Grand potential of free fermions on a two-dimensional net with coordination 2, 4 and 5 at T = 1/2

The infinite net has sites A, B, C and D in each cell (r₁,r₂). The bonds are A–C, A–C(−1,−1), B–C, B–D, B–D(−1,0), B–D(0,−1), B–D(−1,−1), C–D and their translates, where a bare letter means cell 0. Spinless fermions hop with the one-particle matrix h, whose elements are −1 on every bond, at zero chemical potential. With Boltzmann's constant 1, bound W = −T ln 2 − Ω, where Ω is the grand potential per site.

Bounds are rounded outwards (lower ones down, upper ones up), and the gaps between them come from the printed numbers.

Over h's eigenvalues ε, Ω = ⟨ε⟩/2 − T⟨ln 2cosh(ε/2T)⟩. So W is the mean of g(x) = (1/2) ln cosh(√x) over the spectrum of x = h². As a sum of T ln(1 + x/ν²) over Matsubara frequencies ν, g has derivatives of alternating sign. The largest absolute row sum of h is 5, so x ≤ 25.

Summing the squares in a row of hᵏ gives the diagonal of h²ᵏ.
At A, h²: 2×1² = 2; h⁴: 2² + 6×1² = 10; h⁶: 2×5² + 2×2² + 14×1² = 72; h⁸: 5×10² + 2×6² + 4×4² + 2×3² + 14×2² + 16×1² = 726.
At B and D, h²: 5×1² = 5; h⁴: 5² + 4×2² + 11×1² = 52; h⁶: 4×11² + 8² + 8×3² + 8×2² + 18×1² = 670; h⁸: 52² + 4×30² + 2×20² + 2×19² + 16² + 15² + 2×14² + 13² + 2×10² + 7² + 6×6² + 2×5² + 14×4² + 6×3² + 11×2² + 13×1² = 9718.
At C, h²: 4×1² = 4; h⁴: 4² + 10×1² = 26; h⁶: 2×8² + 2×5² + 13×2² + 12×1² = 242; h⁸: 26² + 2×16² + 2×15² + 4×14² + 2×10² + 4×5² + 8×4² + 12×3² + 6×2² + 12×1² = 2994.

For k = 0, 1, …, the moments mₖ = ⟨xᵏ⟩ begin 1, 4, 35, 827/2, 5789, 89294, 2923411/2, 24905325. The means of (25 − x)xᵏ begin 21, 65, 923/2, 9097/2, 55431, 1541289/2.

A Gauss, Radau or Lobatto rule replaces the spectrum by a few weighted nodes with the same moments up to order K, fixing none, one or both ends of x's range as nodes. The others are the roots of a polynomial that is orthogonal under the weight which vanishes at those ends. The rule integrates a Hermite interpolant of g, whose remainder has one sign, so rules with a node at 0 give lower bounds and the others upper bounds.
K = 1: Lobatto gives (21/25) g(0) + (4/25) g(25), so W ≥ 0.344.
   Gauss gives g(4), so W ≤ 0.663.
K = 2: Radau gives (19/35) g(0) + (16/35) g(35/4), so W ≥ 0.518.
   Radau gives (441/460) g(65/21) + (19/460) g(25) ≈ 0.52507 + 0.08895, so W ≤ 0.615.
K = 3: Lobatto gives (841/1775) g(0) + 0.5114 g(71/10) + (66/4475) g(25) ≈ 0 + 0.505 + 0.032, so W ≥ 0.537.
   Gauss, from the roots of 38x² − 547x + 858, gives 0.79573 g(1.7915) + 0.2043 g(12.60) ≈ 0.2832 + 0.2919, so W ≤ 0.576.
K = 4: Radau, from the roots of 572x² − 11578x + 42177, gives 0.3766 g(0) + 0.5272 g(4.764) + 0.096157 g(15.477) ≈ 0 + 0.3960 + 0.1558, so W ≥ 0.551.
   Radau, from the roots of 21866x² − 262084x + 330681, gives 0.7287 g(1.433) + 0.2649 g(10.55) + 0.006401 g(25) ≈ 0.215 + 0.339 + 0.014, so W ≤ 0.568.
K = 5: Lobatto, from the roots of 330681x² − 6015529x + 19570217, gives 0.3527 g(0) + 0.52078 g(4.2429) + 0.12413 g(13.948) + 0.002359 g(25) ≈ 0 + 0.36007 + 0.18881 + 0.00508, so W ≥ 0.5539.
   Gauss, from the roots of 95310x³ − 2325488x² + 12732322x − 8947893, gives 0.5748 g(0.8220) + 0.36174 g(6.8123) + 0.063417 g(16.765) ≈ 0.1048 + 0.3477 + 0.1079, so W ≤ 0.5604.

Gaps are relative to the last row's midpoint, W ≈ 0.557, and some odd K are skipped.
K | W ≥ | W ≤ | gap/W
6 | 0.5558 | 0.5589 | 0.56%
7 | 0.5562 | 0.5576 | 0.25%
8 | 0.55674 | 0.55734 | 0.11%
10 | 0.55692 | 0.55706 | 0.025%
12 | 0.556966 | 0.556994 | 0.0050%
14 | 0.5569761 | 0.5569823 | 0.0011%
16 | 0.5569781 | 0.5569796 | 0.00027%
18 | 0.55697861 | 0.55697894 | 5.9×10⁻⁵%
These rules and 20 exact moments took 0.1 s. The high-temperature series begins 1 − 35/24 + 827/180 − 14059/720 ≈ −15.39, with growing terms. At K = 8, knowing only x ≤ 50 gives W ≤ 0.55745, and having no ceiling W ≤ 0.55756, which multiply the gap by 1.2 and 1.4.

Now reverse the hopping's sign on the bonds B–D and C–D and their translates.
At A, h²: 2×1² = 2; h⁴: 2² + 6×1² = 10; h⁶: 2×5² + 14×1² = 64.
At B and D, h²: 5×1² = 5; h⁴: 5² + 11×1² = 36; h⁶: 8² + 4×7² + 2² + 26×1² = 290.
At C, h²: 4×1² = 4; h⁴: 4² + 10×1² = 26; h⁶: 2×8² + 2×5² + 2² + 12×1² = 194.
The moments become 1, 4, 27, 419/2, 1741, 15154, …, first differing at m₂. With the same K for both models, it takes K = 4 to prove that this lowers Ω, by W ≥ 0.583 against the old bound, W ≤ 0.568.